Using the spin of an open shell in a 2-RDM bound: 7 electrons in 6 orbitals of BAs⁻ at 1.75 Å

BAs⁻, with its nuclei 1.75 Å apart along z. We keep 7 electrons in 6 atom-centred combinations of ROHF/def2-SVP orbitals of the doublet, and freeze the other 32. They are 1 = sp(As), 2 = px(B), 3 = px(As), 4 = py(B), 5 = py(As), 6 = sp(B).

H = Σ h_pq E_pq + ½ Σ (pq|rs)(E_pq E_rs − δ_qr E_ps), where E_pq = a_p†a_q + b_p†b_q, and a and b annihilate up and down electrons. Our bounds are for this finite model, defined by these rounded integrals, with h_pq = h_qp, (pq|rs) = (qp|rs) = (rs|pq) and all others zero. All energies are in millihartree.
h11 = −2126, h22 = −1669, h33 = −1841, h44 = −1669, h55 = −1841, h66 = −1671, h16 = 102, h23 = −84, h45 = −84
(11|11) = 467, (11|22) = 210, (11|33) = 374, (11|44) = 210, (11|55) = 374, (11|66) = 192, (22|22) = 487, (22|33) = 251, (22|44) = 436, (22|55) = 243, (22|66) = 418, (33|33) = 390, (33|44) = 243, (33|55) = 344, (33|66) = 222, (44|44) = 487, (44|55) = 251, (44|66) = 418, (55|55) = 390, (55|66) = 222, (66|66) = 480
(12|12) = 2, (13|13) = 68, (14|14) = 2, (15|15) = 68, (16|16) = 3, (23|23) = 6, (24|24) = 25, (25|25) = 1, (26|26) = 41, (34|34) = 1, (35|35) = 23, (36|36) = 6, (45|45) = 6, (46|46) = 41, (56|56) = 6
(11|16) = −3, (11|23) = −10, (11|45) = −10, (22|16) = −4, (22|23) = −9, (22|45) = −8, (33|16) = −12, (33|45) = −1, (44|16) = −4, (44|23) = −8, (44|45) = −9, (55|16) = −12, (55|23) = −1, (66|16) = 1, (66|23) = −14, (66|45) = −14
(12|13) = −8, (12|26) = −3, (12|36) = 1, (13|26) = 3, (13|36) = −11, (14|15) = −8, (14|46) = −3, (14|56) = 1, (15|46) = 3, (15|56) = −11, (16|23) = −1, (16|45) = −1, (23|45) = 4, (24|35) = 4, (25|34) = 1, (26|36) = −7, (46|56) = −7

How cheaply can we narrow the window on the energy E of the lowest doublet, and how much comes from its spin alone? The variational 2-RDM (two-electron reduced density matrix) lower bound, or bootstrap, is a semidefinite program. Its unknowns are the one- and two-body moments (expectation values), and it minimizes ⟨H⟩ under conditions that the true state meets. The moments that it finds, the minimizer, need not be those of any state. They can be taken real, and averaged over spin rotations and the changes of orbitals' signs that leave H unchanged. For an open shell, averaging over rotations makes the program smaller but the bound weaker. We start with the sum rules ⟨N⟩ = 7, ⟨E_pq N⟩ = 7⟨E_pq⟩ and ⟨S²⟩ = ¾, and with ⟨O†O⟩ ≥ 0 for every O that removes two electrons (the P condition), adds two (Q) or moves one (G). Our plan from the start is to take the state with Sz = S in place of the average over rotations. In the first step we compare that with some cheap conditions, and then we set a target for the gap. At each later step we try further conditions, going on to larger ones, up to a limit, if none gains much. We shortlist them by their results, and from that list keep the cheapest that meets the target, or else the cheapest that gains at least two thirds as much as the best.

For orbital 1, say, α1 = a1†a1, β1 = b1†b1, α1′ = 1 − α1, n1 = E11, q1 = n1 − 1, S1 is its spin, and z1 and s1 project on zero and single occupation. A configuration lists the number of electrons in each orbital. The upper bound comes from a trial state, here the lowest doublet eigenvector, at −7316.319. Its main configurations, with their weights rounded down, are 211111 30.8%, 202111 22.0%, 211021 22.0%, 202021 5.8%, 202201 4.6%, 220021 4.6%. Numbers are computed in floating point unless they are called proved. Proved bounds are rounded outwards. Unproved energies and gains can be off by 1 in their last digit, as we round them so that they add up. Working uses the printed numbers, an expectation value given without working uses the unrounded moments, and a 0 may be a small number rounded.

Step 1. P, Q and G give −7322.982, which leaves a gap of 6.663. We show a few of the moments, rounded, in units of 10⁻⁵. We mostly pick ones that differ a lot from the trial state's, or that a test below depends on.
moment | meaning | trial state | minimizer
s6 | sp(B) singly occupied | 96148 | 94352
q4q6 | excess electrons in py(B) times excess electrons in sp(B) | −1735 | −3228
S2·S6 | spin correlation of px(B) and sp(B) | 6260 | 8459
S4·S5 | spin correlation of py(B) and py(As) | −41870 | −43120
S4·S6 | spin correlation of py(B) and sp(B) | 6260 | 8459
E62² | a pair from px(B) to sp(B) | −450 | −2110
E64² | a pair from py(B) to sp(B) | −450 | −2110
Against the trial state, the minimizer changes the terms of H that move no electrons by −8.02. Among the others, it saves most on moving a pair from px(B) to sp(B) (−0.68), then a pair from py(B) to sp(B) (−0.68), then a pair from sp(As) to px(As) (−0.43).

In this step we search separately for inequalities that involve the total spin, and reserve up to two numbered tests for them, even if other kinds of test promise more. To find the other numbered tests, we scan thousands of simple inequalities and equations at the minimizer, and pick a few that it breaks, favouring short ones with a large estimated gain. For contrast, we sometimes add one that it meets.

(1) Let T = S1 + S6, the spin of sp(As) and sp(B), and R = S − T. They must couple to spin ½, so T·S = ½(S² + T² − R²) is 0 if T² = 0, and otherwise has these ranges: T² = ¾, −¼ to ¾; T² = 2, −½ to 1. So T² − T·S ≥ 0.
⟨T·R⟩ = ⟨S1·S2 + S1·S3 + S1·S4 + S1·S5 + S2·S6 + S3·S6 + S4·S6 + S5·S6⟩ = 100 + (−82) + 100 + (−82) + 8459 + (−8534) + 8459 + (−8534) = −114
With T·S = T² + T·R, ⟨T² − T·S⟩ = ⟨−T·R⟩ = 114, so it holds. The trial state gives 2180.

(2) W = 5 S4·S5 − 3 S4·S6 vanishes unless py(B) has an unpaired electron. If only orbital 5 has one too, W ≥ −15/4, and if only 6 has, W ≥ −¾. If both have, W is ½ in the quartet and −4 or 3 in the doublets. So W ≥ −4 s4.
⟨4 s4 + 5 S4·S5 − 3 S4·S6⟩ = 4(58554) + 5(−43120) − 3(8459) = −6761, which is impossible. The trial state gives 2413. Mixing in 6761/9174 ≈ 74% of the trial state would repair it, so alone it can close at most that much of the gap.

Erdahl's T1 condition is ⟨O†O + OO†⟩ ≥ 0 for any sum O of products of three annihilators. The three-body terms cancel.
(3) This tests the spins and occupations of py(B), py(As) and sp(B) with the T1 operators u = a4a5b6 and v = b4a5a6, writing (u,v) for ⟨u†v + vu†⟩.
(u,u) = ⟨α4α5β6 + α4′α5′β6′⟩ = ⟨1 − α4 − α5 − β6 + α4α5 + α4β6 + α5β6⟩ = 100000 − 36903 − 62805 − 52691 + 302 + 16170 + 36113 = 186
(v,v) = ⟨β4α5α6 + β4′α5′α6′⟩ = ⟨1 − β4 − α5 − α6 + β4α5 + β4α6 + α5α6⟩ = 100000 − 36903 − 62805 − 52691 + 29049 + 16170 + 30423 = 23243
(u,v) = ⟨−a4†b6†b4a6⟩ = 5639
For O = 4u − v, (O,O) = 16(186) + 23243 − 8(5639) = −18893, which is impossible. The trial state gives 4242.

T2 is like T1, but for products of a creator followed by two annihilators. Braces limit O to some orbitals. Three sets in braces give the orbitals for each of O's three factors. Doublet or quartet limits O to that spin. We can ask that a few orbitals have a positive reduced density matrix, with only the electron numbers and spins that the other orbitals can complete. Its higher moments are new unknowns, shared with any other condition on those orbitals.
A condition's cost is its number of Lagrange multipliers: one for an equation or inequality, and r(r + 1)/2 for each spin block with r rows, which makes 2034 for P, Q and G. Its least eigenvalue is that of its matrix at the current minimizer, in the moments' units, with a row for each distinct product of operators. Its gain is the rise in the bound when we add it and solve again. A density matrix has a row for each allowed state. Higher moments are chosen to make the least eigenvalue as large as possible, even where kept conditions share them.
Instead of averaging over rotations, we can take the member |ψ⟩ of the multiplet with Sz = S. Its up and down moments are then separate unknowns, the sum rules say that N↑ − 4, N↓ − 3 and S₊ = Σ a_p†b_p annihilate it, and each block has one change in Sz instead of one spin.
To search for good orbitals for a type of condition, we estimate the gains of many choices, solve with up to three of the most promising, and list the best. Other candidates may just take the orbitals of a numbered test. In all we solve with 16 conditions, and list 9.
condition | cost | least eigenvalue | gain
(2) alone | 1 | – | 0.313
T1 on {4}{5}{6} | 4 | −1418 | 0.737
density matrix of {4,5,6} | 104 | −138 | 1.316
(3) for every choice of orbitals | 120 | – | 1.695
T2 on {4,5,6} | 423 | −1714 | 0.977
density matrix of {1,4,5,6} | 846 | −44 | 2.126
quartet T2 on {2,3,4,5,6} | 1275 | −1250 | 2.203
T2 on {2,3}†{1,4,6}{2,3,4,5} | 1334 | −1626 | 2.249
P, Q and G for Sz = S | 5772 | – | 3.924
Taking Sz = S gains most in this table, but we put a low cap on the others' cost. Adding all of T1 instead would gain 4.177 at a cost of 2695. As planned, we take Sz = S from now on, and the gap falls to 2.739. We set a target of 0.3.

Step 2. The unit is now 10⁻⁴.
moment | meaning | trial state | minimizer
α2 − β2 | spin density of px(B) | 992 | 1099
α4 − β4 | spin density of py(B) | 992 | 1099
S3·S6 | spin correlation of px(As) and sp(B) | −734 | −805
E61 | an electron from sp(As) to sp(B) | −1825 | −1851
E54q6 | an electron from py(B) to py(As), times excess electrons in sp(B) | 320 | 415

(4) In a doublet, the spins of sp(As) and sp(B) are correlated equally along every axis, since 3 S1z S6z − S1·S6 has spin 2, which can't couple ½ to ½.
⟨3 S1z S6z − S1·S6⟩ = ⟨−½ α1′α6 + ½ β1′α6 + ½ α1′β6 + a1†b6†b1a6 − ½ β1′β6⟩ = −½(19) + ½(402) + ½(0) + 1 − ½(400) = −7.5, which is impossible.

(5) This tests the amplitude for moving an electron from py(B) to py(As) with the T2 operators u = a6†b3b4, v = a6†b3b5 and w = a6†b2b4.
(u,u) = ⟨β3β4α6′ + β3′β4′α6⟩ = ⟨α6 + β3β4 − β3α6 − β4α6⟩ = 2250
(v,v) = ⟨β3β5α6′ + β3′β5′α6⟩ = ⟨α6 + β3β5 − β3α6 − β5α6⟩ = 836
(w,w) = ⟨β2β4α6′ + β2′β4′α6⟩ = ⟨α6 + β2β4 − β2α6 − β4α6⟩ = 4508
(u,v) = ⟨b5†b4β3 − b5†b4α6⟩ = −1363
(u,w) = ⟨b3†b2β4 − b3†b2α6⟩ = −2966
(v,w) = ⟨b3†b5†b4b2⟩ = 1496
For O = 3u + 3v + w, (O,O) = 9(2250) + 9(836) + 4508 + 18(−1363) + 6(−2966) + 6(1496) = −1072, which is impossible. The trial state gives 273. So alone it can close at most 1072/1345 ≈ 80% of the gap.

Spin-resolved P, Q and G count only the part of O|ψ⟩ whose spin equals its Sz = M ≥ 0. With O′ = [S₊, O] and O″ = [S₊, O′], its squared norm is ⟨O†O⟩ − ⟨O′†O′⟩/(2M + 2) + ⟨O″†O″⟩/(2(2M + 2)(2M + 3)). The quadrupole sum rules say that all two-body operators of spin 2 have zero expectation in a doublet. A triangle inequality says that the probabilities of an occupation pattern on three spin orbitals and of its opposite have a nonnegative sum.
We solve with 19 conditions, and list 12. From a long list like this one we also drop some at random, but never the best of all.
condition | cost | least eigenvalue | gain
(5) alone | 1 | – | 0.066
(5) with any coefficients | 6 | −57 | 0.067
T1 on {4,5,6} | 92 | −44 | 0.080
T2 on {1,6} | 116 | −2.6 | 0.011
quadrupole sum rules | 120 | – | 0.159
T1 on {6}{1,6}{2,3,4,5} | 292 | −51 | 0.210
spin-resolved P | 786 | −1.5 | 0.012
spin-resolved Q | 786 | −29 | 0.169
all triangle inequalities | 880 | 0.93 | 0.000
T2 on {4,5}†{1,2,3,6}{1,2,3,6} | 2136 | −67 | 0.333
T1 on {2,3,4,5,6} | 2660 | −57 | 0.516
spin-resolved G | 3294 | −32 | 0.368
We keep T1 on {2,3,4,5,6}, and the gap falls to 2.223.

Step 3.
moment | meaning | trial state | minimizer
z1 | sp(As) empty | 11 | 18
α2 − β2 | spin density of px(B) | 992 | 1043
α4 − β4 | spin density of py(B) | 992 | 1043
S2·S4 | spin correlation of px(B) and py(B) | 261 | 291
E61 | an electron from sp(As) to sp(B) | −1825 | −1856

(6) This tests the amplitude for moving two electrons from sp(As) and sp(B) to px(B) and px(As) with the T2 operators u = a1†b1b6, v = a1†b2b3, w = a1†b4b5 and x = a6†b1b6.
(u,u) = ⟨α1′β1β6 + α1β1′β6′⟩ = ⟨β1′ − α1′β1′ + α1′β6 − β1′β6⟩ = −1, which is already impossible
(v,v) = ⟨α1′β2β3 + α1β2′β3′⟩ = ⟨1 − α1′ − β2 − β3 + α1′β2 + α1′β3 + β2β3⟩ = 96
(w,w) = ⟨α1′β4β5 + α1β4′β5′⟩ = ⟨1 − α1′ − β4 − β5 + α1′β4 + α1′β5 + β4β5⟩ = 96
(x,x) = ⟨β1α6′β6 + β1′α6β6′⟩ = ⟨β6 + β1′α6 − β1′β6 − α6β6⟩ = 159
(u,v) = ⟨b2†b3†b6b1⟩ = −21
(u,w) = ⟨b4†b5†b6b1⟩ = −21
(u,x) = ⟨a6†a1β1′ − a6†a1β6⟩ = 19
(v,w) = ⟨b4†b5†b3b2⟩ = −8
(v,x) = 0
(w,x) = 0
For O = 9u + 2v + 2w − x, (O,O) = 81(−1) + 4(96) + 4(96) + 159 + 36(−21) + 36(−21) − 18(19) + 8(−8) − 4(0) − 4(0) = −1072, which is impossible. The trial state gives 69.

We solve with 19 conditions, and list 12.
condition | cost | least eigenvalue | gain
(6) alone | 1 | – | 0.098
(6) with any coefficients | 10 | −12 | 0.100
quadrupole sum rules | 120 | – | 0.104
spin-resolved P | 786 | −4.4 | 0.008
spin-resolved Q | 786 | −10 | 0.075
density matrices of {1,2,6}, {1,3,6}, {1,4,6} and {1,5,6} | 872 | – | 0.125
all triangle inequalities | 880 | −0.72 | 0.000
T1 on {1,2,3,4,5} | 2660 | −4.8 | 0.064
spin-resolved G | 3294 | −19 | 0.240
T2 on {1,4,5,6} | 8432 | −16 | 0.246
all of T1 | 8610 | −13 | 0.635
T2 on {1,2,3,4,5,6}†{4,5,6}{1,4,5,6} | 17334 | −16 | 0.267
We keep all of T1, and the gap falls to 1.588.

Step 4.
moment | meaning | trial state | minimizer
q2q4 | excess electrons in px(B) times excess electrons in py(B) | −288 | −376
q2q5 | excess electrons in px(B) times excess electrons in py(As) | 272 | 357
α2 − β2 | spin density of px(B) | 992 | 1022
α4 − β4 | spin density of py(B) | 992 | 1022
E32E54 | electrons from px(B) to px(As) and from py(B) to py(As) | 6389 | 6176
Against the trial state, the minimizer changes the terms of H that move no electrons by −3.34. Among the others, it saves most on moving two electrons from px(B) and py(B) to px(As) and py(As) (−0.15), then a pair from sp(As) to px(As) (−0.10), then a pair from sp(As) to py(As) (−0.10).

T2′ extends T2 by letting each of its two squares add its own single annihilators, on any of the same orbitals, to O.
We solve with 12 conditions, and list 10.
condition | cost | least eigenvalue | gain
quadrupole sum rules | 120 | – | 0.058
density matrix of {1,2,6} | 218 | – | 0.028
spin-resolved Q | 786 | −0.78 | 0.013
spin-resolved P | 786 | −1.3 | 0.005
density matrices of {1,2,6}, {1,3,6}, {1,4,6} and {1,5,6} | 872 | – | 0.041
all triangle inequalities | 880 | 2.3 | 0.000
T1 on {1,2,3,4,5} | 2660 | 0.27 | 0.000
spin-resolved G | 3294 | −7.8 | 0.093
T2 on {1,2,3,4,5,6}†{4,5,6}{1,4,5,6} | 17334 | −5.3 | 0.045
T2′ on {1,2,3,4,5} | 36960 | −22 | 0.632
The last addition has cut the gain of T1 on {1,2,3,4,5} from 0.064 to 0.000. We keep T2′ on {1,2,3,4,5}, and the gap falls to 0.956.

Step 5.
moment | meaning | trial state | minimizer
α2 − β2 | spin density of px(B) | 992 | 1015
α6 − β6 | spin density of sp(B) | 9326 | 9300
S2·S5 | spin correlation of px(B) and py(As) | −287 | −301
E61 | an electron from sp(As) to sp(B) | −1825 | −1843
E61n6 | an electron from sp(As) to sp(B), times electrons in sp(B) | −1833 | −1850

(7) This tests the amplitude for moving an electron from sp(As) to sp(B) with the T2 operators u = a1†b1b6, v = a6†b1b6, w = a3†b1b3 and x = a5†b1b5.
(u,u) = ⟨α1′β1β6 + α1β1′β6′⟩ = ⟨β1′ − α1′β1′ + α1′β6 − β1′β6⟩ = 2
(v,v) = ⟨β1α6′β6 + β1′α6β6′⟩ = ⟨β6 + β1′α6 − β1′β6 − α6β6⟩ = 153
(w,w) = ⟨β1α3′β3 + β1′α3β3′⟩ = ⟨β3 + β1′α3 − β1′β3 − α3β3⟩ = 3316
(x,x) = ⟨β1α5′β5 + β1′α5β5′⟩ = ⟨β5 + β1′α5 − β1′β5 − α5β5⟩ = 3316
(u,v) = ⟨a6†a1β1′ − a6†a1β6⟩ = 19
(u,w) = ⟨−a3†b6†b3a1⟩ = −29
(u,x) = ⟨−a5†b6†b5a1⟩ = −29
(v,w) = ⟨−a3†b6†b3a6⟩ = −503
(v,x) = ⟨−a5†b6†b5a6⟩ = −503
(w,x) = ⟨−a3†b5†b3a5⟩ = 179
For O = 11u − 8v − w − x, (O,O) = 121(2) + 64(153) + 3316 + 3316 − 176(19) − 22(−29) − 22(−29) + 16(−503) + 16(−503) + 2(179) = −1140, which is impossible. The trial state gives 347.

(8) In a doublet, the spins of sp(As) and py(B) are correlated equally along every axis, since S1·S4 − 3 S1z S4z has spin 2, which can't couple ½ to ½.
⟨S1·S4 − 3 S1z S4z⟩ = ⟨½ α1′α4 − ½ β1′α4 − ½ α1′β4 − a1†b4†b1a4 + ½ β1′β4⟩ = ½(9) − ½(124) − ½(7) − (−4) + ½(106) = −4, which is impossible.

condition | cost | least eigenvalue | gain
quadrupole sum rules | 120 | – | 0.071
spin-resolved P | 786 | −1.1 | 0.003
spin-resolved Q | 786 | −2.5 | 0.025
all triangle inequalities | 880 | 1.9 | 0.000
spin-resolved G | 3294 | −12 | 0.089
T2 on {1,3,5,6} | 8432 | −7.7 | 0.121
T2 on {1,3,4,5,6} | 33350 | −10 | 0.180
The last addition has raised the gain of spin-resolved Q from 0.013 to 0.025. We keep T2 on {1,3,5,6}, and the gap falls to 0.835.

Step 6.
moment | meaning | trial state | minimizer
α2 − β2 | spin density of px(B) | 992 | 1026
α4 − β4 | spin density of py(B) | 992 | 1026
S3·S6 | spin correlation of px(As) and sp(B) | −734 | −761
S5·S6 | spin correlation of py(As) and sp(B) | −734 | −761
E61 | an electron from sp(As) to sp(B) | −1825 | −1844

(9) In a doublet, the spins of px(B) and sp(B) are correlated equally along every axis, since S2·S6 − 3 S2z S6z has spin 2, which can't couple ½ to ½.
⟨S2·S6 − 3 S2z S6z⟩ = ⟨−½ α2α6 + ½ β2α6 + ½ α2β6 − a2†b6†b2a6 − ½ β2β6⟩ = −½(4090) + ½(3134) + ½(207) − (−430) − ½(123) = −6, which is impossible.

We solve with 8 conditions, and list 7.
condition | cost | least eigenvalue | gain
quadrupole sum rules | 120 | – | 0.032
density matrix of {1,2,3} | 218 | – | 0.000
spin-resolved P | 786 | −0.61 | 0.001
spin-resolved Q | 786 | −1.3 | 0.008
all triangle inequalities | 880 | 6.7 | 0.000
spin-resolved G | 3294 | −5.0 | 0.036
T2 on {1,3,4,5,6} | 33350 | −4.2 | 0.059
We keep T2 on {1,3,4,5,6}, and the gap falls to 0.776.

We stop here, at our limit of six steps.

The bound falls short of the target. All three spin-resolved conditions and the quadrupole sum rules, in place of our additions, would leave 2.142. Leaving out each addition in turn would lose 0.000, 0.147, 0.741, 0.000 and 0.059. For comparison, P, Q and G for Sz = S would leave 1.588 with all of T1 at a cost of 8610, or 0.353 with all of T2′ at a cost of 109632.

For the conditions that we kept, the Lagrange multipliers write H as a constant plus terms with nonnegative expectation values (a sum-of-squares certificate, too long to print). Rounding them and the trial state, checking in exact arithmetic and rounding the result outwards proves −7317.096 ≤ E ≤ −7316.319.
Evaluating the certificate in the trial state shows where the remaining gap is, rounded so as to add up: 0.004 in P, 0.075 in Q, 0.353 in G, 0.031 in all of T1, 0.265 in T2′ on {1,2,3,4,5} and 0.048 in T2 on {1,3,4,5,6}. The other conditions have under 0.001 each.